IMS localization for a quartic double well

(a) A particle on the line has H = −d²/dx² + V with V = x⁴/2 − 4x² + x/2 (ħ²/2m = 1). E₀ is its lowest energy. Bound E₀ from below by treating each well separately.
(b) As in (a), with V = x⁴ − 8x² + x/2.

Bounds are rounded outwards (lower ones down, upper ones up), and the cost α′² is rounded up. Gaps and percentages come from the rounded numbers as printed.

(a) Let J₊ = sin α and J₋ = cos α, where α rises linearly from 0 to π/2 across |x| < L. Then H = ΣJ(H − α′²)J. On each piece, −d²/dx² ≥ W′ − W² can use its own W; put U = V + W′ − W². With L = 1, the cost inside is α′² = π²/16 < 5/8.

Left piece. W = −7x²/10 − 4x/15 + 31/15 gives U = x⁴/100 − 28x³/75 − 53x²/45 + 91x/450 − 1021/225. For x = −1 − t with t ≥ 0, U = t⁴/100 + 31t³/75 + t²/450 − 629t/450 − 4981/900, and
  U + 163/25 = (t − 1)²(t²/100 + 13t/30 + 89/144) + (289/1200)(t − 21/17)² ≥ 0
For |x| ≤ 1,
  U + 147/25 = (1 − x)[(x + 1)[(x + 1)(23/60 − x/100) + 353/450] + 77/450] + 1/300 ≥ 0
The piece's bound is min(−163/25, −147/25 − 5/8) = −163/25.

Right piece. W = x²/2 − x/4 − 1 gives U = x⁴/4 + x³/4 − 49x²/16 + x − 5/4. For x = 1 + t with t ≥ 0, U = t⁴/4 + 5t³/4 − 13t²/16 − 27t/8 − 45/16, and
  U + 45/8 = t⁴/4 + 5t³/4 − 13t²/16 − 27t/8 + 45/16 = (t − 1)²(t²/4 + 7t/4 + 37/16) + (1/8)(t − 2)² ≥ 0
For |x| ≤ 1,
  U + 43/8 = x⁴/4 + x³/4 − 49x²/16 + x + 33/8 = (1/4)x²(x + 1/2)² + (x + 1)(33/8 − 25x/8) ≥ 0
The piece's bound is min(−45/8, −43/8 − 5/8) = −6. Hence E₀ ≥ −163/25 = −6.52.

Upper bound. The mean energy of any trial state is at least E₀. Take ψ = φ = e^(−5(x + 19/10)²/4), so that ψ′/φ = −5x/2 − 19/4. Averaging over the normalized φ², x is Gaussian with mean −19/10 and variance 1/5, so ⟨x⟩ = −19/10, ⟨x²⟩ = 381/100 and ⟨x⁴⟩ = 174841/10000. Then
  kinetic = ⟨25x²/4 + 95x/4 + 361/16⟩ = 381/16 − 361/8 + 361/16 = 5/4
  potential = ⟨x⁴/2 − 4x² + x/2⟩ = 174841/20000 − 381/25 − 19/20 = −148959/20000
and E₀ ≤ 5/4 − 148959/20000 < −6.197.

So −6.520 ≤ E₀ ≤ −6.197, a gap of 12% of the zero-point energy (2.76). Numerically (uncertified) E₀ ≈ −6.2452. On the same scale the lower bound misses it by 10%, and the upper by 1.7%. One quadratic W for the whole line would reach about −7.945 (uncertified).

(b) With L = 1, the cost inside is α′² = π²/16 < 5/8.

Left piece. W = −x² − 7x/24 + 13/4 gives U = −7x³/12 − 913x²/576 + 19x/48 − 521/48. For x = −1 − t with t ≥ 0, U = 7t³/12 + 95t²/576 − 523t/288 − 7057/576, and
  U + 40/3 = 7t³/12 + 95t²/576 − 523t/288 + 623/576 = (t − 1)²(7t/12 + 5/64) + (361/288)(t − 17/19)² ≥ 0
For |x| ≤ 1,
  U + 7273/576 = −7x³/12 − 913x²/576 + 19x/48 + 1021/576 = (1 − x)[(x + 1)(7x/12 + 913/576) + 3/16] ≥ 0
The piece's bound is min(−40/3, −7273/576 − 5/8) = −40/3.

Right piece. W = x² − x − 2 gives U = 2x³ − 5x² − 3x/2 − 5. For x = 1 + t with t ≥ 0, U = 2t³ + t² − 11t/2 − 19/2, and
  U + 37/3 = 2t³ + t² − 11t/2 + 17/6 = 2t(t − 1)² + 5(t − 3/4)² + 1/48 ≥ 0
For |x| ≤ 1,
  U + 21/2 = 2x³ − 5x² − 3x/2 + 11/2 = (x + 1)[(1 − x)(5 − 2x) + 1/2] ≥ 0
The piece's bound is min(−37/3, −21/2 − 5/8) = −37/3. Hence E₀ ≥ −40/3 > −13.334.

Upper bound. Take ψ = φ = e^(−2(x + 23/12)²), so that ψ′/φ = −4x − 23/3. Averaging over the normalized φ², x is Gaussian with mean −23/12 and variance 1/8, so ⟨x⟩ = −23/12, ⟨x²⟩ = 547/144 and ⟨x⁴⟩ = 337945/20736. Then
  kinetic = ⟨16x² + 184x/3 + 529/9⟩ = 547/9 − 1058/9 + 529/9 = 2
  potential = ⟨x⁴ − 8x² + x/2⟩ = 337945/20736 − 547/18 − 23/24 = −312071/20736
and E₀ ≤ 2 − 312071/20736 < −13.049.

So −13.334 ≤ E₀ ≤ −13.049, a gap of 7.3% of the zero-point energy (3.92). Numerically (uncertified) E₀ ≈ −13.0881. On the same scale the lower bound misses it by 6.3%, and the upper by 1.0%. One quadratic W for the whole line would reach about −15.941 (uncertified).